Weighted clusters for the spin-1/2 XY model on the triangle-decorated kagome lattice, J = (−1, −1), Δ = 0

Spins 1/2 sit on the infinite kagome lattice with an extra site joined to both ends of every bond. Its 2D cell has nine sites (A1 to A3, B1 to B6), and A2(0,1) is A2 shifted by (0,1) cells. Each cell's 18 bonds form two symmetry classes:
class 1, J₁ = −1: A1–A2, A1–A2(0,1), A1–A3, A1–A3(−1,1), A2–A3, A2–A3(−1,0) (original bonds, making a connected net)
class 2, J₂ = −1: A1–B1, A1–B3, A1–B4(−1,1), A1–B5, A2–B1(0,−1), A2–B2, A2–B3, A2–B6(−1,0), A3–B2, A3–B4, A3–B5, A3–B6 (making a connected net)
H = Σ J (SˣᵢSˣⱼ + SʸᵢSʸⱼ + Δ SᶻᵢSᶻⱼ) counts each bond once, with Δ = 0 and ħ = 1. Bound the ground-state energy per site, e.

Bounds are rounded outwards (lower ones down, upper ones up). Unless stated otherwise, gaps and percentages come from the printed numbers.

Let t₁, t₂ be the means of ⟨SˣSˣ + SʸSʸ⟩ over each class and z₁, z₂ those of ⟨SᶻSᶻ⟩ over each class. Then e = −(2/3)t₁ − (4/3)t₂. One bond splits by its total Sᶻ, with levels −0.5, 0.5, 0. Term by term, e ≥ −2 × 0.5 = −1.0000.

Any state bounds e from above. These repeat a unit along the given cell vectors, perhaps with commuting or disjoint gates on top, so that interval arithmetic can evaluate them on the infinite lattice.
optimized unit | repeated by | e ≤
nine unentangled spins | (1,0) (0,1) | −0.5 + 10⁻⁶
nine spins with 18 commuting gates exp(−iθSᶻSᶻ), one a bond, in local axes | (1,0) (0,1) | −0.5295
one 14-site and one 13-site cluster | (1,0) (1,−3) | −0.5229
one 14-site and one 13-site cluster joined by three 4-site and one 3-site gate | (1,0) (1,−3) | −0.5299

For Anderson's cluster bound, spread one cell's total couplings, −6 for t₁, −12 for t₂, 0 for z₁ and 0 for z₂, over the matching terms in a cluster, to make an operator W. Averaged over its symmetry copies, ⟨W⟩ = 9e in the ground state, so e ≥ λ/9 for its lowest eigenvalue λ. The weights can be tuned, and other terms added with weights that cancel over equivalent places, since neither changes that average. These are six of 50 clusters tried with tuned weights, each the best trade-off of bound and simplicity in its size range, except V, picked as a weaker contrast:
I, a class-1 triangle with two of its 15 neighbours: A1, A2, A3, B2, B3
II, a class-2 bond with five of its seven neighbours: A1, B1, A2(0,1), A3(−1,1), B5, A3, B3
III, A1 with its eight neighbours: A1, A2, A3, A2(0,1), A3(−1,1), B1, B3, B5, B4(−1,1)
IV, A1 with its eight neighbours and two further sites: A1, A2, A3, A2(0,1), A3(−1,1), B2, B6(−1,1), B1, B3, B5, B4(−1,1)
V, a class-1 hexagon with six of its 24 neighbours: A1, A3, A2(1,0), A1(1,0), A3(0,1), A2(0,1), B1, B5, B6, B2(0,1), B3(1,0), B4(0,1)
VI, B1 with its two neighbours and eleven further sites: B1, A1, A2(0,1), A3(−1,1), B4(−1,1), B6(−1,1), B5, B2(0,1), A3, A3(0,1), A2, A1(0,1), B3, B3(0,1)

The table has certified lower bounds on e, with the number of free weights in brackets. The gap is from a row's best bound to the best trial state's energy, relative to that energy's magnitude, 0.5299.
cluster | sites | bonds by class | equal weights | tuned weights | added pair terms | added four-site terms | gap | seconds
I | 5 | 3+4 | −0.6223 | −0.6146 (4) | none free | −0.6146 (7) | 16% | 0.1
II | 7 | 4+5 | −0.6081 | −0.5813 (14) | −0.5802 (22) | −0.5800 (91) | 9.5% | 0.4
III | 9 | 6+8 | −0.5917 | −0.5619 (4) | none free | −0.5619 (7) | 6.0% | 0.6
IV | 11 | 6+12 | −0.5748 | −0.5565 (6) | −0.5551 (10) | not run | 4.8% | 0.9
V | 12 | 6+12 | −0.5892 | none free | none free | none free | 11% | 0.6
VI | 14 | 9+14 | −0.5776 | −0.5498 (20) | −0.5459 (54) | not run | 3.0% | 46
On VI, tuned weights close 58% of the gap from −0.5776 and added pair terms 8.2%. The 11 sites of IV beat the 12 of V by 0.0341.

Number the sites of IV from 1 to 11. Each row's terms share its weight evenly.
for | terms | equal weight | mean in a ground state of that W | tuned weight
t₁ | 1–2, 1–3, 1–4, 1–5 | −4 | 0.255 | −9
t₁ | 2–3, 4–5 | −2 | 0.278 | 3
t₂ | 1–8, 1–9, 1–10, 1–11 | −4 | 0.275 | −8.4
t₂ | 2–6, 3–6, 4–7, 5–7 | −4 | 0.311 | −5.1
t₂ | 2–9, 3–10, 4–8, 5–11 | −4 | 0.312 | 1.5
z₁ | 1–2, 1–3, 1–4, 1–5 | 0 | −0.024 | −2.7
z₁ | 2–3, 4–5 | 0 | −0.038 | 2.7
z₂ | 1–8, 1–9, 1–10, 1–11 | 0 | −0.035 | 1.7
z₂ | 2–6, 3–6, 4–7, 5–7 | 0 | −0.067 | −4
z₂ | 2–9, 3–10, 4–8, 5–11 | 0 | −0.070 | 2.3
Equal weights let t₂ be 0.275 on 1–8 but 0.312 on the equivalent 2–9. Tuning gives these two terms the weights −2.1 and 0.38, and both means become 0.286 in a mixture of the tuned W's lowest states. For total Sᶻ = 1/2, 3/2, 5/2, 7/2, 9/2, W's lowest levels are −5.0081, −4.9574, −4.4829, −3.8205, −2.7861, and no other sector goes below the least of them. With these rounded weights, interval Cholesky factorization proves W ≥ −5.0081, so e ≥ −0.5565.

That optimum still tells apart operators that the lattice makes equivalent. Added terms equalize the sets (a) and (b) in turn, each the best of up to four tried, using two of the four further free weights.
set | added terms | mean just before its turn | weight
(a) | SˣSˣ + SʸSʸ on 1–6, 1–7 | 0.245 | −3.12
(a) | SˣSˣ + SʸSʸ on 2–10, 3–9, 4–11, 5–8 | 0.260 | 3.12
(b) | Sᶻ₁Sᶻ₆, Sᶻ₁Sᶻ₇ | −0.007 | −2.25
(b) | Sᶻ₂Sᶻ₁₀, Sᶻ₃Sᶻ₉, Sᶻ₄Sᶻ₁₁, Sᶻ₅Sᶻ₈ | −0.003 | 2.25
The ten earlier weights are now −6.48, 0.48, −11.75, 1.07, −1.32, −0.8, 0.8, −0.88, 1.66, −0.78. With this rounding, W ≥ −4.9959, so e ≥ −0.5551, a gain of 0.0014. With unrounded weights, the two steps bring 48% and 52% of the gain.

The best lower bound is the table's entry for VI with added pair terms, whose certificate isn't printed. So −0.5459 ≤ e ≤ −0.5299, which is 0.0299 to 0.0459 below the unentangled state's −0.5. Quantum Monte Carlo on 900 sites at temperature 1/40 gives an uncertified −0.5348 ± 0.0002, 69% of the way from the lower bound to the upper.
uncertified mean | optimum of cluster VI | best trial state | difference × coefficient in e
t₁ | 0.2563 | 0.2485 | 0.0052
t₂ | 0.2812 | 0.2732 | 0.0107
z₁ | −0.0167 | −0.0152 | 0.0000
z₂ | −0.0352 | −0.0310 | 0.0000
The last column adds up to 0.0159, which differs from cluster VI's gap of 0.0160 owing to rounding.

Retuning cluster IV, without added terms, at other values of Δ gives these bounds, beside its uncertified means:
Δ | e ≥ | t₁ | t₂ | z₁ | z₂
−0.6 | −0.5992 | 0.25 | 0.29 | −0.02 | −0.05
−0.4 | −0.5843 | 0.26 | 0.29 | −0.02 | −0.04
−0.2 | −0.5701 | 0.26 | 0.29 | −0.02 | −0.04
0.2 | −0.5436 | 0.27 | 0.28 | −0.02 | −0.04
0.4 | −0.5315 | 0.27 | 0.28 | −0.02 | −0.03
0.8 | −0.5096 | 0.27 | 0.28 | −0.02 | −0.03
Used as a trial state at another Δ, the original ground state has energy e + (−(2/3)z₁ − (4/3)z₂)(Δ), which can't be below that row's bound. Since e ≤ −0.5299, Δ = 0.8 gives (2/3)z₁ + (4/3)z₂ ≤ (−0.5096 + 0.5299)/(−0.8) ≤ −0.025 and Δ = −0.6 gives (2/3)z₁ + (4/3)z₂ ≥ (−0.5992 + 0.5299)/0.6 ≥ −0.116.